Frenkel–Kontorova chain in the potential 0.1(1 − cos 2x) + 0.1(1 − cos 3x)

An infinite classical chain has atoms at real positions xᵢ, measured as phases of the substrate (radians in H), and H = Σ [W(xᵢ₊₁ − xᵢ) + V(xᵢ)], with W(d) = (d − a)²/2 and V(x) = 0.1(1 − cos 2x) + 0.1(1 − cos 3x). Bound the least energy per site, E₀, over all configurations and mean spacings, for a = 40°, 60°, 85°, 110°, 145° and 170°.

Bounds are rounded outwards (lower ones down, upper ones up). Gaps come from the printed bounds.

Give the link from x to y the energy W(y − x) + (V(x) + V(y))/2 + u(y) − u(x). For any bounded u the last two terms telescope, so the cheapest link bounds E₀ from below. The symmetry (x, y) → (−y, −x) allows an odd u, so take u = Σ bₘ sin mx, with m = 1 to n. A linear program chooses the bₘ, and interval arithmetic on a refined grid, with a bound on the curvature between its points, proves each minimum. By periodicity only |y − x − a| ≤ π matters.

For a = 40°, the trial state, from a search of periodic ones, has 10 relaxed values of x (not listed) and repeats 360° further on, a mean step of 36°. It gives E₀ ≤ 0.18488, while states with mean steps of 51.4° and 0° lie 12% and 32% higher (such comparisons use unrounded energies, and omit rivals with periods over 7 sites, which can lie closer or slightly lower). With u = 0 a cheapest link runs from about −15° to 15°, and changes sin x by 0.52, which a chain cannot do on average. Percentages are relative to the upper bound.

n | bₘ | lower bound | gap
0 | – | 0.0577 | 69%
1 | 0.09 | 0.1004 | 46%
2 | 0.023, 0.071 | 0.1340 | 28%
3 | 0.0506, 0.0655, 0.0288 | 0.1715 | 7.2%
5 | not listed | 0.17757 | 4.0%
8 | not listed | 0.18413 | 0.41%

For a = 60°, the trial state takes x = 23.8°, 96.1°, 149.6°, 210.4°, 263.9°, 336.2° and repeats 360° further on, a mean step of 60°. It gives E₀ ≤ 0.18580, while states with mean steps of 51.4° and 72° lie 6.8% and 10% higher. With u = 0 a cheapest link runs from about −24° to 24°, and changes sin x by 0.81. A step is skipped if the linear program's unrounded optimum gains under 0.1% on the step before.

n | bₘ | lower bound | gap
0 | – | 0.1240 | 33%
1 | 0.013 | 0.1343 | 28%
2 | 0.0188, 0.0302 | 0.18226 | 1.9%
3 | – | gains under 0.1% | –
5 | not listed | 0.18548 | 0.17%

For a = 85°, the trial state takes x = 34.9°, 132°, 228°, 325.1° and repeats 360° further on, a mean step of 90°. It gives E₀ ≤ 0.18476, while states with mean steps of 72° and 102.9° lie 13% and 18% higher. With u = 0 a cheapest link runs from about 137° to 223°, and changes sin x by −1.4.

n | bₘ | lower bound | gap
0 | – | 0.1302 | 30%
1 | −0.0004 | 0.1307 | 29%
2 | – | gains under 0.1% | –
3 | 0.0142, 0.0053, −0.0384 | 0.17773 | 3.8%
5 | not listed | 0.18058 | 2.3%
8 | not listed | 0.18474 | 0.011%

For a = 110°, the trial state takes x = 0°, 122.7°, 237.3° and repeats 360° further on, a mean step of 120°. It gives E₀ ≤ 0.11254, while states with mean steps of 102.9° and 90° lie 58% and 115% higher. With u = 0 a cheapest link runs from about 7° to 121°, and changes sin x by 0.74.

n | bₘ | lower bound | gap
0 | – | 0.0807 | 28%
1 | 0.024 | 0.0975 | 13%
2 | 0.001, −0.018 | 0.1003 | 11%
3 | 0.0017, −0.0255, −0.0567 | 0.11250 | 0.036%

For a = 145°, the trial state takes x = 20.2°, 180°, 339.8°, 477.2°, 602.8° and repeats 720° further on, a mean step of 144°. It gives E₀ ≤ 0.16195, while states with mean steps of 154.3° and 120° lie 12% and 19% higher. With u = 0 a cheapest link runs from about −140° to 3°, and changes sin x by 0.70.

n | bₘ | lower bound | gap
0 | – | 0.0678 | 58%
1 | 0.05 | 0.0974 | 40%
2 | 0.003, −0.053 | 0.1118 | 31%
3 | −0.014, −0.061, 0.058 | 0.15899 | 1.8%
5 | not listed | 0.16082 | 0.70%
8 | not listed | 0.16192 | 0.019%

For a = 170°, the trial state takes x = 0°, 180° and repeats 360° further on, a mean step of 180°. It gives E₀ ≤ 0.11524, while states with mean steps of 154.3° and 144° lie 79% and 130% higher. With u = 0 a cheapest link runs from about −160° to 6°, and changes sin x by 0.45.

n | bₘ | lower bound | gap
0 | – | 0.0926 | 20%
1 | 0.04 | 0.1011 | 12%
2 | 0, −0.09 | 0.11520 | 0.035%

The lower bounds took 8 s.